Grand potential of free fermions on the hexagonal diamond lattice at T = 1/2

The infinite hexagonal diamond lattice has sites A, B, C and D in each cell (r₁,r₂,r₃). The bonds are A–B, A–B(−1,0,0), A–B(0,−1,0), A–D(0,0,−1), B–C, C–D, C–D(1,0,0), C–D(0,1,0) and their translates, where a bare letter means cell 0. Spinless fermions hop with the one-particle matrix h, whose elements are −1 on every bond, with site energies 1 on A and −1 on B, C, D measured from the chemical potential. With Boltzmann's constant 1, bound W = −1/4 − T ln 2 − Ω, where Ω is the grand potential per site.

Bounds are rounded outwards (lower ones down, upper ones up), and the gaps between them come from the printed numbers.

Over h's eigenvalues ε, Ω = ⟨ε⟩/2 − T⟨ln 2cosh(ε/2T)⟩. So W is the mean of g(x) = (1/2) ln cosh(√x) over the spectrum of x = h². As a sum of T ln(1 + x/ν²) over Matsubara frequencies ν, g has derivatives of alternating sign. The largest absolute row sum of h is 5, so x ≤ 25.

Summing the squares in a row of hᵏ gives the diagonal of h²ᵏ.
At A, h²: 5×1² = 5; h⁴: 5² + 12×1² = 37; h⁶: 4×8² + 5² + 3² + 9×2² + 27×1² = 353; h⁸: 37² + 12×14² + 2×6² + 6×4² + 2×3² + 36×2² + 18×1² = 4069.
At B, h²: 5×1² = 5; h⁴: 5² + 2² + 12×1² = 41; h⁶: 10² + 3×8² + 7² + 4×3² + 9×2² + 24×1² = 437; h⁸: 41² + 26² + 3×18² + 9×14² + 7×6² + 6×4² + 2×3² + 30×2² + 18×1² = 5597.
At C, h²: 5×1² = 5; h⁴: 5² + 4×2² + 12×1² = 53; h⁶: 13² + 4×10² + 7×3² + 9×2² + 21×1² = 689; h⁸: 53² + 3×30² + 26² + 6×18² + 6×14² + 3×8² + 7×6² + 12×4² + 2×3² + 27×2² + 18×1² = 10085.
At D, h²: 5×1² = 5; h⁴: 5² + 3×2² + 12×1² = 49; h⁶: 11² + 3×10² + 8² + 10×3² + 9×2² + 18×1² = 629; h⁸: 49² + 3×30² + 9×18² + 3×14² + 3×8² + 2×6² + 12×4² + 2×3² + 33×2² + 18×1² = 9229.

For k = 0, 1, …, the moments mₖ = ⟨xᵏ⟩ begin 1, 5, 45, 527, 7245, 110345, 1798881, 30734387. The means of (25 − x)xᵏ begin 20, 80, 598, 5930, 70780, 959744.

A Gauss, Radau or Lobatto rule replaces the spectrum by a few weighted nodes with the same moments up to order K, fixing none, one or both ends of x's range as nodes. The others are the roots of a polynomial that is orthogonal under the weight which vanishes at those ends. The rule integrates a Hermite interpolant of g, whose remainder has one sign, so rules with a node at 0 give lower bounds and the others upper bounds.
K = 1: Lobatto gives (4/5) g(0) + (1/5) g(25), so W ≥ 0.430.
   Gauss gives g(5), so W ≤ 0.778.
K = 2: Radau gives (4/9) g(0) + (5/9) g(9), so W ≥ 0.641.
   Radau gives (20/21) g(4) + (1/21) g(25) ≈ 0.631 + 0.103, so W ≤ 0.734.
K = 3: Lobatto gives (556/1495) g(0) + 0.6107 g(299/40) + (61/3505) g(25) ≈ 0 + 0.624 + 0.037, so W ≥ 0.661.
   Gauss, from the roots of 10x² − 151x + 305, gives 0.7477 g(2.402) + 0.2523 g(12.70) ≈ 0.337 + 0.362, so W ≤ 0.699.
K = 4: Radau, from the roots of 305x² − 6255x + 24148, gives 0.2732 g(0) + 0.6040 g(5.158) + 0.1228 g(15.35) ≈ 0 + 0.4797 + 0.1980, so W ≥ 0.677.
   Radau, from the roots of 1390x² − 17690x + 29199, gives 0.6661 g(1.949) + 0.3267 g(10.78) + 0.007239 g(25) ≈ 0.254 + 0.423 + 0.016, so W ≤ 0.693.
K = 5: Lobatto, from the roots of 9733x² − 176355x + 596795, gives 0.2445 g(0) + 0.5841 g(4.503) + 0.168308 g(13.6160) + 0.003123 g(25) ≈ 0 + 0.4215 + 0.2522 + 0.0067, so W ≥ 0.6804.
   Gauss, from the roots of 3299x³ − 85095x² + 524515x − 531873, gives 0.5104 g(1.258) + 0.41907 g(7.537) + 0.070555 g(17.00) ≈ 0.1351 + 0.4309 + 0.1210, so W ≤ 0.6870.
K = 6: Radau, from the roots of 177291x³ − 5567165x² + 48574845x − 107289073, gives 0.2004 g(0) + 0.50194 g(3.3719) + 0.253717 g(9.89888) + 0.043904 g(18.131) ≈ 0 + 0.29319 + 0.31143 + 0.07826, so W ≥ 0.6828.
   Radau, from the roots of 1823917x³ − 42516005x² + 232331265x − 198887901, gives 0.45824 g(1.0480) + 0.4419 g(6.675) + 0.09843 g(15.59) + 0.001427 g(25) ≈ 0.1036 + 0.4190 + 0.1602 + 0.0031, so W ≤ 0.6859.

Gaps are relative to the last row's midpoint, W ≈ 0.684, and some odd K are skipped.
K | W ≥ | W ≤ | gap/W
6 | 0.6828 | 0.6859 | 0.45%
7 | 0.6833 | 0.6847 | 0.20%
8 | 0.68374 | 0.68436 | 0.091%
10 | 0.68390 | 0.68405 | 0.022%
12 | 0.683946 | 0.683976 | 0.0044%
14 | 0.6839554 | 0.6839622 | 0.00099%
These rules and 14 exact moments took 0.4 s. The high-temperature series begins 5/4 − 15/8 + 527/90 − 391/16 ≈ −19.21, with growing terms. Over a range of T, K = 8 gives:
T | W ≥ | W ≤
2 | 0.287774 | 0.287775
1 | 0.484802 | 0.484807
1/2 | 0.68374 | 0.68436
1/4 | 0.8191 | 0.8260
1/8 | 0.891 | 0.909

Now reverse the hopping's sign on the A–B(0,−1,0) bonds.
At A, h²: 5×1² = 5; h⁴: 5² + 12×1² = 37; h⁶: 4×8² + 5² + 5×2² + 28×1² = 329.
At B, h²: 5×1² = 5; h⁴: 5² + 2² + 12×1² = 41; h⁶: 10² + 3×8² + 7² + 3×3² + 5×2² + 25×1² = 413.
At C, h²: 5×1² = 5; h⁴: 5² + 4×2² + 12×1² = 53; h⁶: 13² + 4×10² + 6×3² + 5×2² + 22×1² = 665.
At D, h²: 5×1² = 5; h⁴: 5² + 3×2² + 12×1² = 49; h⁶: 11² + 3×10² + 8² + 9×3² + 5×2² + 19×1² = 605.
The moments become 1, 5, 45, 503, 6349, 86665, …, first differing at m₃. With the same K for both models, it takes K = 6 to prove that this raises Ω, by W ≤ 0.6809 against the old bound, W ≥ 0.6828.